Band minimum with Rashba spin–orbit coupling, in a hexagonal lattice with plane group p6

A spin-½ particle in the infinite plane has H = p² + p₁σy − p₂σx + V, where p₁ and p₂ are the components of −i∇ along ∇x and across it (on the side of ∇y), and

V = 0.2 C₁ − 0.1 C₂ − 0.1 C₃ − 0.05 C₄
C₁ = cos x + cos y + cos(x − y)
C₂ = cos(2x − y) + cos(x − 2y) + cos(x + y)
C₃ = cos 2x + cos 2y + cos(2x − 2y)
C₄ = cos(3x − y) + cos(2x − 3y) + cos(x + 2y)

The coordinates are the phases bᵢ·r of the cell's reciprocal basis, so ∇² = ∂x² + ∂x∂y + ∂y², with energies in units of ħ²b₁²/2m. Reciprocal vectors G = (h, j) have integer entries, and |G|² = h² + hj + j². Bound its least energy E₁ over all Bloch vectors.

Bounds are rounded outwards (lower ones down, upper ones up), and squared distances are rounded up. Percentages come from the printed numbers.

Term by term V ≥ −(0.2×3 + 0.1×3 + 0.1×3 + 0.05×3) = −1.35, and subdividing the cell proves V ≥ v = −0.394. First bound E₀, the least energy of p² + V, whose eigenfunction is positive and so fully symmetric.

function | t = p² | mean square
f₁ = 1 | 0 | 1
f₂ = cos x + cos y + cos(x − y) | 1 | 3/2
f₃ = cos(2x − y) + cos(x − 2y) + cos(x + y) | 3 | 3/2
f₄ = cos 2x + cos 2y + cos(2x − 2y) | 4 | 3/2
f₅ = cos(3x − y) + cos(2x − 3y) + cos(x + 2y) | 7 | 3/2
f₆ = cos(3x − 2y) + cos(2x + y) + cos(x − 3y) | 7 | 3/2
f₇ = cos 3x + cos 3y + cos(3x − 3y) | 9 | 3/2
f₈ = cos(4x − 2y) + cos(2x − 4y) + cos(2x + 2y) | 12 | 3/2
f₉ = cos(4x − y) + cos(3x − 4y) + cos(x + 3y) | 13 | 3/2

C₁f₁ = f₂
C₂f₁ = f₃
C₃f₁ = f₄
C₄f₁ = f₅
Vf₁ = 0.2 f₂ − 0.1 f₃ − 0.1 f₄ − 0.05 f₅
C₁f₂ = (3/2) f₁ + f₂ + f₃ + (1/2) f₄
C₂f₂ = f₂ + f₄ + (1/2) f₅ + (1/2) f₆
C₃f₂ = (1/2) f₂ + f₃ + (1/2) f₅ + (1/2) f₆ + (1/2) f₇
C₄f₂ = (1/2) f₃ + (1/2) f₄ + (1/2) f₆ + (1/2) f₇ + (1/2) f₈ + (1/2) f₉
Vf₂ = 0.3 f₁ + 0.05 f₂ + 0.075 f₃ − 0.025 f₄ − 0.1 f₅ − 0.125 f₆ − 0.075 f₇ − 0.025 f₈ − 0.025 f₉

Orthogonal to f₁ and f₂, p² + V ≥ t + v ≥ 3 − 0.394 = 2.606. So E = −0.066 is a lower bound if the Schur complement of p² + V − E on f₁ and f₂ is nonnegative. Each other function lowers that by at most the product of its couplings over t + v − E, which leaves [[a, b], [b, c]], with
a = 0.066 − 0.015/2.672 − 0.015/3.672 − 0.00375/6.672 ≥ 0.0557
c = 1.674 − 0.0084375/2.672 − 0.0009375/3.672 − 0.0384375/6.672 − 0.0084375/8.672 − 0.0009375/11.672 − 0.0009375/12.672 ≥ 1.6636
|b| = |0.3 + 0.01125/2.672 − 0.00375/3.672 − 0.0075/6.672| ≤ 0.3021
As a > 0 and ac ≥ b², E₀ ≥ −0.066. From above, f₁ + u f₂ has energy (0.6 u + 1.575 u²)/(1 + 1.5 u²), and u = −0.18 gives E₀ ≤ −0.054. More functions give −0.0638 ≤ E₀ ≤ −0.0637.

Without V the least energy is min [p² − |p|] = −0.25, so E₁ ≥ −0.644. Multiplying the minimizing spinor plane wave by that eigenfunction gives E₁ ≤ E₀ − 0.25 ≤ −0.313. Completing squares, H = (p₁ + 0.5σy)² + (p₂ − 0.5σx)² − 0.5 + V. A gauge field, even a matrix one, can't bring the kinetic energy below that of the spinor's modulus, so this diamagnetic inequality gives E₁ ≥ E₀ − 0.5 ≥ −0.564. Or give a share s of p² to the spin terms and the rest to V, and add the two parts' least energies. These rows include the best of s = 0.1, 0.2, …, 0.9:

s | spin part ≥ | lattice part ≥ | E₁ ≥
0.6 | −0.417 | −0.130 | −0.547
0.8 | −0.313 | −0.188 | −0.501

V's symmetries, with the spin turned to match, and time reversal leave 1/6 of the zone, a triangle with corners Γ = (0, 0), K′ = (2/3, −1/3) and K = (1/3, 1/3). Keep 146 spinor waves, and use H ≥ p² − |p| − 0.394 on the rest, with |p| ≥ |G| − max |k|, in a Schur complement at energy 0.4, to get a lower matrix. Cut the domain into cells, and let μ be the lower matrix's least eigenvalue at k, which is at most the lowest band there. For any point c, μ − |k − c|² is concave in k, so its least value at the corners bounds the whole cell. With rounded entries, eight triangles give E₁ ≥ −0.395:

corners | μ there | c | squared distance to c | least difference
Γ, (1/3, −1/6), (1/6, 1/6) | −0.198, −0.334, −0.334 | (0.25, 0) | 0.063, 0.021, 0.021 | −0.355
(1/6, 1/6), (1/3, −1/6), (1/3, 1/12) | −0.334, −0.334, −0.354 | (0.33, 0) | 0.028, 0.028, 0.008 | −0.362
(1/6, 1/6), (1/3, 1/12), K | −0.334, −0.354, −0.388 | (0.33, 0.28) | 0.059, 0.039, 0.004 | −0.393
(1/3, −1/6), (1/2, −1/4), (1/2, 0) | −0.334, −0.375, −0.351 | (0.5, −0.17) | 0.028, 0.007, 0.029 | −0.382
(1/3, −1/6), (1/2, 0), (1/3, 1/12) | −0.334, −0.351, −0.354 | (0.4, −0.04) | 0.029, 0.016, 0.012 | −0.367
(1/3, 1/12), (1/2, 0), K | −0.354, −0.351, −0.388 | (0.38, 0.24) | 0.035, 0.044, 0.007 | −0.395
(1/2, −1/4), (7/12, −1/6), (1/2, 0) | −0.375, −0.377, −0.351 | (0.53, −0.19) | 0.007, 0.005, 0.032 | −0.383
(1/2, −1/4), K′, (7/12, −1/6) | −0.375, −0.388, −0.377 | (0.64, −0.29) | 0.016, 0.002, 0.012 | −0.391

Ritz's value at K′ gives E₁ ≤ −0.387195. The slack is the distance to the best upper bound, as a share of E₀ − E₁ ≈ 0.323. Now bisect the worst cell repeatedly, each half keeping its parent's bound if that is better. Here the corner values and distances aren't rounded.

method | E₁ ≥ | slack | time
diamagnetic | −0.564 | 55% | –
sharing, s = 0.8 | −0.501 | 35% | –
one triangle | −0.471 | 26% | 28 ms
eight triangles | −0.3938 | 2.0% | 0.3 s
30 triangles | −0.387216 | 0.0065% | 1.1 s

So −0.387216 ≤ E₁ ≤ −0.387195. At Γ the band is at least −0.198, so the minimum isn't there. The spin terms gain between 1.29 and 1.30 times what they do without V. At other couplings:

spin–orbit terms times | E₀ − E₁ | without V | a near-best k
0.5 | [0.069, 0.070] | 0.063 | (0.16, 0.14)
1 | [0.323, 0.324] | 0.250 | (0.67, −0.33)
1.5 | [0.664, 0.665] | 0.563 | (0.14, 0.13)